Seven quantum particles joined as a network of 14 bonds: bounds from springs

Seven distinguishable particles of mass 1, except that number 7 has mass 10, move in the two-dimensional continuum at zero total momentum. They are bonded along 14, 15, 16, 17, 24, 25, 26, 27, 34, 35, 36, 37, 47, 56, and H = Σpᵢ²/2mᵢ + Σ_bonds v(r), with ħ = 1. Bound the ground-state energy E for v = √r and v = r.

Bounds are rounded outwards (lower ones down, upper ones up), and the constants in their formulas in the safe direction. Percentages come from the printed numbers.

If the kinetic energy is at least Σap², with each p conjugate to its bond, then E is at least the sum of the lowest levels e(a) of ap² + v. The naive split divides each particle's 1/2m equally among its bonds. Any springs kr²/2 on the bonds give a split that wastes nothing: if their ground state has ⟨r²⟩ = D on a bond, then a = kD²/2 and p = Σₗ⟨rₗ·r⟩pₗ/⟨r²⟩ (optimized Hall–Post). In the tables D, a and e are rounded down in turn, and sums count each bond of a row. For k = 1 the normal modes' z = ω² solve (z − 4)²(z − 5)(5z³ − 57z² + 175z − 120) = 0, and are 0.961, 3.71, 4, 4, 5, 6.73, so Σω = ΣD ≈ 11.74.
bonds | naive a | D | a
14, 24, 34 | 1/8 + 1/8 = 1/4 | 0.92153 | 0.42460
15, 16, 25, 26, 35, 36 | 1/8 + 1/8 = 1/4 | 0.91924 | 0.42250
17, 27, 37 | 1/8 + 1/80 = 11/80 | 0.64503 | 0.20803
47 | 1/8 + 1/80 = 11/80 | 0.62709 | 0.19662
56 | 1/8 + 1/8 = 1/4 | 0.89442 | 0.39999

For v = √r, scaling gives e(a) ≥ 1.51575 a^(1/5). The best springs obey k ∝ 1/D^(3/4), solved by iteration (0.07 s) and rounded.
bond | naive e | e at k = 1 | tuned k | D | a | e
14 (×3) | 1.148 | 1.27709 | 0.72 | 1.04666 | 0.39437 | 1.25836
15 (×6) | 1.148 | 1.27583 | 0.71 | 1.07167 | 0.40770 | 1.26676
17 (×3) | 1.019 | 1.10726 | 0.97 | 0.70036 | 0.23789 | 1.13737
47 | 1.019 | 1.09484 | 1 | 0.67534 | 0.22804 | 1.12779
56 | 1.148 | 1.26193 | 0.71 | 1.06148 | 0.39999 | 1.26193
Summing over bonds gives E ≥ 15.556 (naive), 17.16480 (k = 1) and 17.17747 (tuned k). Parabolas α + 0.528 kr²/2 that touch v lie above it, so envelope theory gives Σα + Σω ≤ 11.213 + 10.294 × √0.528, and E ≤ 18.693. A Gaussian with variances sD has ⟨H⟩ ≤ 2.5734/s + 14.881 s^(1/4), so E ≤ 17.280 at s = 0.745. Write it as exp(−ρ²/4s). Any function of this hyperradius ρ sees at most −0.85780∇² + 8.1229 √ρ in 12 dimensions, the operator that reproduces those terms, so E ≤ 17.256.
Thus 17.17747 ≤ E ≤ 17.256. Relative to the best upper bound, the three splits fall short by 9.9%, 0.53% and 0.46%, and the envelope misses by 8.3%. Tuning the springs closes 14% of the gap left at k = 1.

For v = r, scaling gives e(a) ≥ 1.73721 a^(1/3). The best springs obey k ∝ 1/√D, solved by iteration (0.08 s) and rounded.
bond | naive e | e at k = 1 | tuned k | D | a | e
14 (×3) | 1.094 | 1.30570 | 0.81 | 1.00025 | 0.40520 | 1.28551
15 (×6) | 1.094 | 1.30355 | 0.81 | 1.01110 | 0.41404 | 1.29479
17 (×3) | 0.896 | 1.02934 | 0.98 | 0.67946 | 0.22621 | 1.05849
47 | 0.896 | 1.01017 | 1 | 0.65790 | 0.21641 | 1.04298
56 | 1.094 | 1.27997 | 0.81 | 0.99380 | 0.39999 | 1.27997
Summing over bonds gives E ≥ 14.524 (naive), 17.11656 (k = 1) and 17.12369 (tuned k). Parabolas α + 1.32 kr²/2 that touch v lie above it, so envelope theory gives Σα + Σω ≤ 6.215 + 10.806 × √1.32, and E ≤ 18.631. A Gaussian with variances sD has ⟨H⟩ ≤ 2.7013/s + 16.688 √s, so E ≤ 17.189 at s = 0.471. Functions of its hyperradius see at most −0.90044∇² + 4.9188 ρ in 12 dimensions, so E ≤ 17.173.
Thus 17.12369 ≤ E ≤ 17.173. Relative to the best upper bound, the three splits fall short by 15%, 0.33% and 0.29%, and the envelope misses by 8.5%. Tuning the springs closes 13% of the gap left at k = 1.